Model of an ion on its first red and second blue sidebands: which of two sectors lies lower

A doublet (σz = ±1, σ₊ = σ₋† = |↑⟩⟨↓|) couples to an untruncated oscillator a. In units of a's quantum,
H = a†a + σz + 0.4(aσ₊ + a†σ₋) + 0.2(a†²σ₊ + a²σ₋).
E₁ is the lowest energy among the states that H connects to |0,↓⟩ (no quanta), and E₂ the same for |0,↑⟩. Enclose E₂ − E₁.

Bounds are rounded outwards (lower ones down, upper ones up), and pivots are rounded down. Gaps come from the printed numbers.

First sector. aσ₊ annihilates |0,↓⟩, and a†²σ₊ and a†σ₋ alternately generate |0,↓⟩, |2,↑⟩, |3,↓⟩, |5,↑⟩, |6,↓⟩, …. In this chain d(n) = ⟨n|H|n⟩ and β(n) = ⟨n−1|H|n⟩², counting sites from 0.
|3j,↓⟩: d(2j) = 3j − 1, β(2j) = 0.16(3j).
|3j+2,↑⟩: d(2j+1) = (3j+2) + 1 = 3j + 3, β(2j+1) = 0.04(3j+2)(3j+1).
Thus d = −1, 3, 2, 6, 5, 9, 8, 12, … and β = 0, 0.08, 0.48, 0.8, 0.96, 2.24, 1.44, 4.4, ….

Second sector. a²σ₋ annihilates |0,↑⟩, and a†σ₋ and a†²σ₊ alternately generate |0,↑⟩, |1,↓⟩, |3,↑⟩, |4,↓⟩, |6,↑⟩, ….
|3j,↑⟩: d(2j) = 3j + 1, β(2j) = 0.04(3j)(3j−1).
|3j+1,↓⟩: d(2j+1) = (3j+1) − 1 = 3j, β(2j+1) = 0.16(3j+1).
Thus d = 1, 0, 4, 3, 7, 6, 10, 9, … and β = 0, 0.16, 0.24, 0.64, 1.2, 1.12, 2.88, 1.6, ….

In the first sector, ψ = (50, −4, 1) has Σψ² = 2517 and Σdψ² = −2500 + 48 + 2 = −2450, and the links subtract 2(200√0.08 + 4√0.48) ≥ 118.6, so ⟨H⟩ ≤ (−2450 − 118.6)/2517 ≤ −1.02. For any weight q > 0, a link can lower the energy by at most qψ(n)² + (β/q)ψ(n−1)², by a completed square. So H ≥ diag R, with R(n) = d(n) − q(n) − β(n+1)/q(n+1) and q(0) = 0. In the second sector, q(2j) = 0.64(3j) and q(2j+1) = 0.64(3j+1) give
R(2j) = 3j + 1 − 0.64(3j) − 0.25 = 1.08j + 0.75,
R(2j+1) = 3j − 0.64(3j+1) − 0.0625(3j+2) = 0.8925j − 0.765.
Beyond site 3, R(n) ≥ R(5) = 1.02 ≥ x = −0.196, so there the pivots of H − x, eliminated inwards by p(n) = d(n) − x − β(n+1)/p(n+1), are at least q(n). From q(4) = 3.84, rounding down:
p(3): 3.196 − 1.2/3.84 → 2.883
p(2): 4.196 − 0.64/2.883 → 3.974
p(1): 0.196 − 0.24/3.974 → 0.135
p(0): 1.196 − 0.16/0.135 → 0.01
All are positive, so E₂ ≥ −0.196 > −1.02 ≥ E₁.

Conversely, for E₂, ψ = (17, −50, 6, −2) has Σψ² = 2829 and Σdψ² = 289 + 144 + 12 = 445, and the links subtract 2(850√0.16 + 300√0.24 + 12√0.64) ≥ 993.1, so ⟨H⟩ ≤ (445 − 993.1)/2829 ≤ −0.193. For E₁, q(2j) = 0.8(3j) and q(2j+1) = 0.8(3j+2) give
R(2j) = 3j − 1 − 0.8(3j) − 0.05(3j+1) = 0.45j − 1.05,
R(2j+1) = 3j + 3 − 0.8(3j+2) − 0.2 = 0.6j + 1.2.
Beyond site 3, R(n) ≥ R(4) = −0.15 ≥ x = −1.022, and from q(4) = 4.8:
p(3): 7.022 − 0.96/4.8 → 6.822
p(2): 3.022 − 0.8/6.822 → 2.904
p(1): 4.022 − 0.48/2.904 → 3.856
p(0): 0.022 − 0.08/3.856 → 0.001
Hence 0.824 ≤ E₂ − E₁ ≤ −0.193 + 1.022 = 0.829.

With more digits, and the two gaps' sum relative to the splitting of about 0.827:
last site kept | E₁ | E₂ | both gaps/splitting | decided | time
1 | [−1.0210, −1.0199] | [−0.26, −0.14] | 0.15 | yes | 7 ms
2 | [−1.020776, −1.020715] | [−0.1948, −0.1915] | 0.0041 | yes | 6 ms
3 | [−1.0207500, −1.0207489] | [−0.19438, −0.19408] | 3.6e-4 | yes | 8 ms
4 | [−1.020749796, −1.020749744] | [−0.1942412, −0.1942355] | 7.0e-6 | yes | 7 ms
So 0.8265085 ≤ E₂ − E₁ ≤ 0.8265143 from the last row, against 1 without the coupling. The last row's upper states have ⟨a†a⟩ ≈ 0.0116 and ⟨σz⟩ ≈ −0.989, against ⟨a†a⟩ ≈ 0.930 and ⟨σz⟩ ≈ −0.774 (uncertified).

With the couplings scaled by λ:
λ | E₂ − E₁
0.25 | [0.987, 0.988]
0.5 | [0.952, 0.953]
0.75 | [0.896, 0.897]
1 | [0.826, 0.827]
1.25 | [0.744, 0.745]
1.5 | [0.653, 0.654]
2 | [0.451, 0.452]